The transverse-field Ising model on a tetrahedron with a dangling site on each vertex, at Γ = 1

With Pauli matrices on 8 sites, H = C − Γ Σ Xᵢ and C = Σ J ZᵢZⱼ over 10 bonds:
J = 2 on 1–5, 2–6, 3–7, 4–8
J = 1 on 1–2, 1–3, 1–4, 2–3, 2–4, 3–4
Bound the lowest energy E₀.

Bounds are rounded outwards (lower ones down, upper ones up), and the values g(b) are rounded down before they are summed. Errors come from the printed bounds.

C is least, −10, in 6 configurations, such as {3,4,5,6} down, which frustrates 1–2, 3–4. So −10 − 8×1 = −18 ≤ E₀ ≤ −10. Give each site half of its bonds' energy, of size at most ½Σ|J|. Xᵢ anticommutes with that, so E₀ ≥ −4×√(1² + 1²) − 4×√(1² + 2.5²) ≥ −16.428. That ignores frustration. Sharing out only 0.55C, and bounding the rest by C's minimum, E₀ ≥ −0.45×10 − 4×√(1² + 0.55²) − 4×√(1² + 1.375²) ≥ −15.866.

No off-diagonal element is positive, so E₀ ≥ min Hψ/ψ over configurations, for any ψ > 0 (Barta). Take ψ = r^(C/2) with r = 0.725. If flipping site i raises C by 2bᵢ, then Hψ/ψ = Σ g(bᵢ) with g(b) = −b/2 − 0.725ᵇ, which is at least −2.701 at b = 5, −1.882 at 3, −1.526 at 2, −1.225 at 1, −0.88 at −1, −0.903 at −2, −1.125 at −3, −2.493 at −5. The worst configuration at each value of C:
C | configurations | down spins of the worst | Hψ/ψ
−10 | 6 | {3,4,5,6} | 4g(3) + 4g(2) ≥ −13.632
−8 | 8 | {2,3,4,5} | g(5) + 4g(2) + 3g(1) ≥ −12.48
−6 | 24 | {2,3,5} | 3g(3) + 3g(2) + g(−1) + g(−2) ≥ −12.007
−4 | 32 | {3,5,6} | g(5) + 3g(2) + 2g(1) + g(−2) + g(−3) ≥ −11.757
−2 | 38 | {1,2} | 2g(3) + 2g(2) + 2g(−1) + 2g(−2) ≥ −10.382
0 | 48 | {2,5} | g(5) + 2g(2) + g(1) + 2g(−2) + 2g(−3) ≥ −11.034
2 | 32 | {1…5} | 3g(2) + 3g(−1) + g(−2) + g(−5) ≥ −10.614
4 | 32 | {1} | g(5) + g(2) + 3g(−2) + 3g(−3) ≥ −10.311
6 | 18 | {5,6} | 2g(2) + 2g(−1) + 2g(−2) + 2g(−5) ≥ −11.604
8 | 8 | {1,5} | g(1) + 4g(−2) + 3g(−3) ≥ −8.212
10 | 8 | {5} | g(2) + g(−1) + 3g(−2) + 3g(−5) ≥ −12.594
14 | 2 | {} | 4g(−2) + 4g(−5) ≥ −13.584
So Barta's bound is E₀ ≥ −13.632.

The eigenvector certifies −12.30297 ≤ E₀ ≤ −12.30296. It has mean X ≈ 0.61, and weight ≈ 0.47 on the 6 minima of C. Optimized Barta and Rayleigh bounds, with sizes counted after symmetry, and errors from that upper end relative to the 2.30296 that it gains below −10:
  log ψ ∝ C (1 parameter): −13.624 (57%) and −12.200 (4.5%)
  a weight per bond (2 parameters): −12.959 (28%) and −12.201 (4.4%)
  + ZᵢZⱼ at distance 2 (3 parameters): −12.659 (15%) and −12.280 (1.0%)
  + all ZᵢZⱼ (4 parameters): −12.570 (12%) and −12.290 (0.56%)
  + any function of each bᵢ (7 parameters): −12.431 (5.6%) and −12.3002 (0.12%)
Minimizing ⟨H⟩ subject only to ⟨O†O⟩ ≥ 0 needs no enumeration. It gives −12.563 (11%; 14 moments) with O spanned by 1 and single Paulis, −12.563 (11%; 22 moments) with bond ZZ too and −12.319 (0.70%; 72 moments) with all bond strings.

The two simple lower bounds at other fields, each retuned, with wC shared out among the sites and the rest bounded by C's minimum:
Γ | w | anticommutation ≥ | r | Barta ≥ | E₀ ≤
0.25 | 0.15 | −11.47 | 0.544 | −10.46 | −10.10
3 | 1 | −28.27 | 0.8653 | −26.77 | −25.69
10 | 1 | −81.44 | 0.953 | −80.95 | −80.53